Temple and Schur bounds for V₄ as a cubane

Sites 1, 3, 4 are V⁴⁺ (s = 1/2); site 2 is V³⁺ (s = 1). H = Σ J Sᵢ·Sⱼ over 6 bonds (model values, cm⁻¹):
J = 45 on 2–4
J = 40 on 1–2, 2–3
J = 20 on 1–3, 1–4, 3–4
Bound E(S), the lowest energy of total spin S, and find the ground state's spin.

Bounds are rounded outwards (lower ones down, upper ones up), and the squared elements w and the terms of Schur's sum are rounded up. Errors and differences come from the printed numbers.

With S(…) summing spins, H is H₀ = 20 S₁·S₄ + 20 S(1,4)·S₃ + 40 S(1,3,4)·S₂ plus V = 5 S₂·S₄. If S(1,4) and S(1,3,4) have spins a and b, H₀ has Kambe's levels ε = −10 b(b+1) + 20 S(S+1) − 62.5. Also 5 S₂·S₄ ≥ −5×(1/2)×(1 + 1) = −5.

By Weyl, a sector's nth level is at least its nth ε − 5; ρ is this bound for n = 2. Its first Kambe state has ⟨H⟩ = η ≥ E, where each bond of V adds J × projection factors × the dot product of the groups it joins. V's squared elements w to other states follow from 6j symbols, and only nonzero ones are listed. Temple gives E ≥ η − Σw/(ρ − η) if η < ρ. The Schur complement gives E ≥ L if L < ρ and Σ w/(ε − 5 − L) ≤ η − L.

S = 1/2, 3 multiplets: (a, b) = (1, 3/2) at ε = −85, (0, 1/2) at −55, (1, 1/2) at −55.
  η = −85 + 5×(1/3)×(−5/2) = −535/6, between −89.16667 and −89.16666, and ρ = −60.
  To (0, 1/2) at −55: w = 5²×1/6 < 4.1667
  To (1, 1/2) at −55: w = 5²×1/18 < 1.3889
  Temple: E ≥ −89.16667 − 5.5556/29.16666 ≥ −89.358.
  Schur: L = −89.356 works, as 4.1667/29.356 + 1.3889/29.356 ≤ 0.14194 + 0.04732 = 0.18926 ≤ 0.18933.

S = 3/2, 3 multiplets: (a, b) = (1, 3/2) at ε = −25, (0, 1/2) at 5, (1, 1/2) at 5.
  η = −25 + 5×(1/3)×(−1) = −80/3, between −26.6667 and −26.6666, and ρ = 0.
  To (0, 1/2) at 5: w = 5²×5/12 < 10.42
  To (1, 1/2) at 5: w = 5²×5/36 < 3.473
  Temple: E ≥ −26.6667 − 13.893/26.6666 ≥ −27.188.
  Schur: L = −27.178 works, as 10.42/27.178 + 3.473/27.178 ≤ 0.3834 + 0.1278 = 0.5112 ≤ 0.5113.

Diagonalization certifies −89.3211 ≤ E(1/2) ≤ −89.3210. Errors from that upper end, relative to η − E ≈ −89.16666 + 89.321 = 0.15434, with Schur and Ritz keeping the lowest Kambe states exactly:
  Weyl: ≥ −90 (440%)
  Temple: ≥ −89.358 (24%)
  1 state: ≥ −89.356 (23%), ≤ −89.16666 (100%)
Second-order perturbation theory, −89.16666 − 4.1667/30 − 1.3889/30 ≈ −89.352, is too low by 20% of η − E.

For other spins Weyl gives E(5/2) ≥ 70 from (1, 3/2). So S = 1/2 is lowest, by between −27.178 + 89.321 = 62.143 and −26.6666 + 89.3211 = 62.6545 cm⁻¹.